A lower bound worked in full for H₂BPH, (3e, 3o)

The model geometry is C1, with these bond lengths in Å: B–P 1.89; B–H1 1.20; B–H2 1.20; P–H3 1.43. Angles: H1–B–P 120°, H2–B–P 120°, H3–P–B 97°. Dihedrals: H1–B–P–H3 144°, H2–B–P–H3 −42°. H is the Coulomb Hamiltonian of 3 electrons in the 3 natural orbitals of a doublet CASSCF/def2-SVP solution, with 10 inner orbitals kept full.

Orbitals (main atomic weights):
1: σ(P–H3); H3 1s 48%, P 3p 47%
2: P 3p
3: σ*(P–H3); H3 1s 48%, P 3p 40%

With E_pq = Σ_σ a†_pσ a_qσ, and leaving out the constant energy of the nuclei and inner orbitals, H = Σ h_pq E_pq + ½ Σ (pq|rs)(E_pq E_rs − δ_qr E_ps). The integrals below, rounded to whole millihartrees (mEh), define this finite model, whose lower bounds say nothing about the continuum. Those not related to them by permutation symmetry are zero.
h₁₁ = −1427, h₂₂ = −1023, h₃₃ = −788, h₁₂ = 12, h₁₃ = 46, h₂₃ = −12
(11|11) = 552, (22|22) = 396, (33|33) = 562, (11|22) = 338, (11|33) = 536, (22|33) = 345
(12|12) = 17, (13|13) = 139, (23|23) = 19
(11|12) = −16, (11|13) = −88, (11|23) = 12, (12|13) = 12, (12|22) = 4, (12|23) = 12, (12|33) = −18, (13|22) = 46, (13|23) = −14, (13|33) = −103, (22|23) = −4, (23|33) = 10

Enclose its lowest doublet energy E by a trial state and a certificate short enough to check.

Energy bounds are rounded outwards (lower ones down, upper ones up), and floors on eigenvalues and the certificate's constant are rounded down. Gaps come from the printed energies.

The determinant Φ with occupations |210⟩ has E₀ = 2h₁₁ + h₂₂ + (11|11) + 2(11|22) − (12|12) = −2666. These orthogonal functions have its spin:
E₃₁²Φ/2, with coupling to Φ (13|13) = 139, lies −2h₁₁ + 2h₃₃ − (11|11) + (33|33) − 2(11|22) + 2(22|33) + (12|12) − (23|23) = 1300 above it
E₂₁E₃₂Φ, with squared norm 2 and coupling to Φ −h₁₃ − (11|13) + 2(12|23) − (13|22) = 20
On Φ and these, H − E₀ has the lower triangle [0; 139, 1300; 20, −1, 1170]. The coefficients 1, −0.11, −0.02 give E ≤ −2666 − 15.1864/1.0129 ≤ −2680.99. Full CI, which is numerically exact, gives E ≤ −2681.561, so the correlation energy E₀ − E is 15.561 mEh.

On 3 electrons, H is a sum over pairs of K = (h + h′)/2 + v, where h and h′ act on the pair's two electrons and v is their repulsion. A doublet has on average 1.5 singlet and 1.5 triplet pairs. Each costs at least K's lowest eigenvalue for its spin (the D condition). The normalized pair 11 has 2×(−1427)/2 + 552 = −875.0, and 12 has (−1427 − 1023)/2 + 338 ± 17. Here are K's blocks, as rounded lower triangles, each with a floor on its eigenvalues that was proved by exact elimination.
Singlet 11, 12, 13, 22, 23, 33: [−875.0; −14.1, −870.0; −91.9, 18.0, −432.5; 17.0, 14.1, 17.0, −627.0; 17.0, 81.0, −26.0, −14.1, −541.5; 139.0, −19.8, −113.1, 19.0, 5.7, −226.0] ≥ −919.1
Triplet 12, 13, 23: [−904.0; −6.0, −710.5; −57.0, 2.0, −579.5] ≥ −913.9
So E ≥ −1.5×919.1 − 1.5×913.9 = −2749.5, a gap of 437% of the correlation energy.

Holes give the Q condition. The full shell has the Fock elements F₁₁ = −1427 + 552 + 2×338 − 17 + 2×536 − 139 = 717, F₂₂ = −1023 + 396 + 2×338 − 17 + 2×345 − 19 = 703, F₃₃ = −788 + 562 + 2×536 − 139 + 2×345 − 19 = 1378, F₁₂ = −22, F₁₃ = −65 and F₂₃ = 6, and the energy tr(h + F) = −440. Its 3 holes have −F for h and the same repulsion, and form 1.5 singlet and 1.5 triplet pairs.
Singlet 11, 12, 13, 22, 23, 33: [−165.0; −7.1, −355.0; −78.5, 21.0, −372.5; 17.0, 21.2, 17.0, −307.0; 17.0, 90.5, −21.0, −9.9, −676.5; 139.0, −19.8, −99.7, 19.0, 9.9, −816.0] ≥ −860.0
Triplet 12, 13, 23: [−389.0; −3.0, −650.5; −66.5, 7.0, −714.5] ≥ −728.1
So E ≥ −440 − 1.5×860.0 − 1.5×728.1 ≥ −2822.2, a gap of 904%.

Subtracting squares first does better. Let γ_pq = ⟨E_pq⟩ and Γ_pq,rs = Σ_στ ⟨a†_pσ a†_qτ a_sτ a_rσ⟩ = Γ_qp,sr = Γ_rs,pq in a real state, so that ⟨H⟩ = Σ h_pq γ_pq + ½ Σ (pr|qs) Γ_pq,rs. ‖B‖² is ⟨B†B⟩ summed over any spin components, P†_pq = a†_p↑a†_q↓ + a†_q↑a†_p↓ (one term if p = q), and σ_pq = a†_p σ a_q with Pauli's matrices.
s₁ = ‖P†₁₃ − 0.74P†₁₁ + 0.09P†₁₂ − 0.08P†₃₃‖² = 2.5702 − 1.5557γ₁₁ − 0.0081γ₂₂ − 1.0064γ₃₃ + 0.1332γ₁₂ + 1.64γ₁₃ − 0.18γ₂₃ + 0.2738Γ₁₁,₁₁ + 0.0081Γ₁₂,₁₂ + 0.0081Γ₁₂,₂₁ + Γ₁₃,₁₃ + Γ₁₃,₃₁ + 0.0032Γ₃₃,₃₃ − 0.1332Γ₁₁,₁₂ − 1.48Γ₁₁,₁₃ + 0.0592Γ₁₁,₃₃ + 0.18Γ₁₂,₁₃ + 0.18Γ₁₂,₃₁ − 0.0144Γ₁₂,₃₃ − 0.16Γ₁₃,₃₃
s₂ = ‖P†₂₂ + 0.22P†₁₁‖² = 1.0484 − 0.0484γ₁₁ − γ₂₂ + 0.0242Γ₁₁,₁₁ + 0.5Γ₂₂,₂₂ + 0.22Γ₁₁,₂₂
s₃ = ‖σ₁₃ − 0.11σ₃₁ − 0.04σ₂₁ − 0.04σ₂₂‖² = 0.0411γ₁₁ + 0.0048γ₂₂ + 3γ₃₃ + 0.0096γ₁₂ − 0.0032Γ₁₂,₁₂ − 0.0016Γ₁₂,₂₁ − 2.0242Γ₁₃,₁₃ − 1.0121Γ₁₃,₃₁ − 0.0048Γ₂₂,₂₂ + 0.24Γ₁₁,₂₃ + 0.66Γ₁₁,₃₃ − 0.0176Γ₁₂,₁₃ − 0.0096Γ₁₂,₂₂ + 0.1424Γ₁₂,₂₃ − 0.0088Γ₁₂,₃₁ + 0.0712Γ₁₂,₃₂
s₄ = ‖P†₁₁ + 0.8P†₁₃ − 0.49P†₁₂ + 0.13P†₃₃‖² = 2.7771 − 1.8801γ₁₁ − 0.2401γ₂₂ − 0.6569γ₃₃ + 0.98γ₁₂ − 1.808γ₁₃ + 0.784γ₂₃ + 0.5Γ₁₁,₁₁ + 0.2401Γ₁₂,₁₂ + 0.2401Γ₁₂,₂₁ + 0.64Γ₁₃,₁₃ + 0.64Γ₁₃,₃₁ + 0.00845Γ₃₃,₃₃ − 0.98Γ₁₁,₁₂ + 1.6Γ₁₁,₁₃ + 0.13Γ₁₁,₃₃ − 0.784Γ₁₂,₁₃ − 0.784Γ₁₂,₃₁ − 0.1274Γ₁₂,₃₃ + 0.208Γ₁₃,₃₃
s₅ = ‖σ₁₃ − 0.11σ₃₁ + 0.04σ₃₂ − 0.04σ₂₂‖² = 0.0363γ₁₁ + 0.0096γ₂₂ + 3γ₃₃ − 0.0264γ₁₂ − 2.0242Γ₁₃,₁₃ − 1.0121Γ₁₃,₃₁ − 0.0048Γ₂₂,₂₂ − 0.0032Γ₂₃,₂₃ − 0.0016Γ₂₃,₃₂ + 0.66Γ₁₁,₃₃ + 0.1424Γ₁₂,₂₃ + 0.0712Γ₁₂,₃₂ − 0.24Γ₁₂,₃₃ + 0.0176Γ₁₃,₂₃ + 0.0088Γ₁₃,₃₂ + 0.0096Γ₂₂,₂₃

In ⟨H⟩ − 172.4s₁ − 70.1s₂ − 91.7s₃ − 15s₄ − 77.6s₅, these coefficients change:
constant: −2.5702×172.4 − 1.0484×70.1 − 2.7771×15 ≥ −558.26
γ₁₁: −1427 + 1.5557×172.4 + 0.0484×70.1 − 0.0411×91.7 + 1.8801×15 − 0.0363×77.6 ≈ −1133.79
γ₂₂: −1023 + 0.0081×172.4 + 70.1 − 0.0048×91.7 + 0.2401×15 − 0.0096×77.6 ≈ −949.09
γ₃₃: −788 + 1.0064×172.4 − 3×91.7 + 0.6569×15 − 3×77.6 ≈ −1112.54
γ₁₂: 24 − 0.1332×172.4 − 0.0096×91.7 − 0.98×15 + 0.0264×77.6 ≈ −12.5
γ₁₃: 92 − 1.64×172.4 + 1.808×15 ≈ −163.62
γ₂₃: −24 + 0.18×172.4 − 0.784×15 ≈ −4.73
Γ₁₁,₁₁: 276 − 0.2738×172.4 − 0.0242×70.1 − 0.5×15 ≈ 219.6
Γ₁₂,₁₂: 338 − 0.0081×172.4 + 0.0032×91.7 − 0.2401×15 ≈ 333.3
Γ₁₂,₂₁: 17 − 0.0081×172.4 + 0.0016×91.7 − 0.2401×15 ≈ 12.15
Γ₁₃,₁₃: 536 − 172.4 + 2.0242×91.7 − 0.64×15 + 2.0242×77.6 ≈ 696.7
Γ₁₃,₃₁: 139 − 172.4 + 1.0121×91.7 − 0.64×15 + 1.0121×77.6 ≈ 128.35
Γ₂₂,₂₂: 198 − 0.5×70.1 + 0.0048×91.7 + 0.0048×77.6 ≈ 163.76
Γ₂₃,₂₃: 345 + 0.0032×77.6 ≈ 345.25
Γ₂₃,₃₂: 19 + 0.0016×77.6 ≈ 19.12
Γ₃₃,₃₃: 281 − 0.0032×172.4 − 0.00845×15 ≈ 280.32
Γ₁₁,₁₂: −32 + 0.1332×172.4 + 0.98×15 ≈ 5.66
Γ₁₁,₁₃: −176 + 1.48×172.4 − 1.6×15 ≈ 55.15
Γ₁₁,₂₂: 17 − 0.22×70.1 ≈ 1.58
Γ₁₁,₂₃: 24 − 0.24×91.7 ≈ 1.99
Γ₁₁,₃₃: 139 − 0.0592×172.4 − 0.66×91.7 − 0.13×15 − 0.66×77.6 ≈ 15.11
Γ₁₂,₁₃: 24 − 0.18×172.4 + 0.0176×91.7 + 0.784×15 ≈ 6.34
Γ₁₂,₂₂: 8 + 0.0096×91.7 ≈ 8.88
Γ₁₂,₂₃: 24 − 0.1424×91.7 − 0.1424×77.6 ≈ −0.11
Γ₁₂,₃₁: 24 − 0.18×172.4 + 0.0088×91.7 + 0.784×15 ≈ 5.53
Γ₁₂,₃₂: 92 − 0.0712×91.7 − 0.0712×77.6 ≈ 79.95
Γ₁₂,₃₃: −28 + 0.0144×172.4 + 0.1274×15 + 0.24×77.6 ≈ −4.98
Γ₁₃,₂₃: −36 − 0.0176×77.6 ≈ −37.37
Γ₁₃,₃₂: −28 − 0.0088×77.6 ≈ −28.68
Γ₁₃,₃₃: −206 + 0.16×172.4 − 0.208×15 ≈ −181.54
Γ₂₂,₂₃: −8 − 0.0096×77.6 ≈ −8.74
Sharing each, unrounded, among its equal moments gives new integrals, and a new K.
Singlet 11, 12, 13, 22, 23, 33: [−694.59; −0.41, −695.99; −18.85, 4.76, −298.12; 1.58, 1.86, 16.97, −621.56; 1.41, −0.99, −36.15, −7.86, −666.44; 15.11, −3.52, −186.21, 19.00, 12.47, −551.90] ≥ −696.20
Triplet 12, 13, 23: [−720.29; −0.78, −554.82; 0.88, −7.47, −704.69] ≥ −720.35
So E ≥ −558.26 − 1.5×696.20 − 1.5×720.35 ≥ −2683.09, a gap of 9.8%, and with the short trial state −2683.09 ≤ E ≤ −2680.99.

What each square buys, with the weights optimized afresh each time:
square | E ≥ with those up to it | E ≥ with all but it
s₁ | −2706.2 | −2747.8
s₂ | −2701.9 | −2705.3
s₃ | −2692.4 | −2688.3
s₄ | −2686.3 | −2691.9
s₅ | −2682.9 | −2686.3

A semidefinite program over all squares of aa, a†a† and a†a (DQG) certifies −2681.766 (a gap of 1.3%, in 0.01 s). Adding T1 and T2′, the sums of two squares of cubic operators whose three-electron terms cancel, gives −2681.562 (exact but for rounding).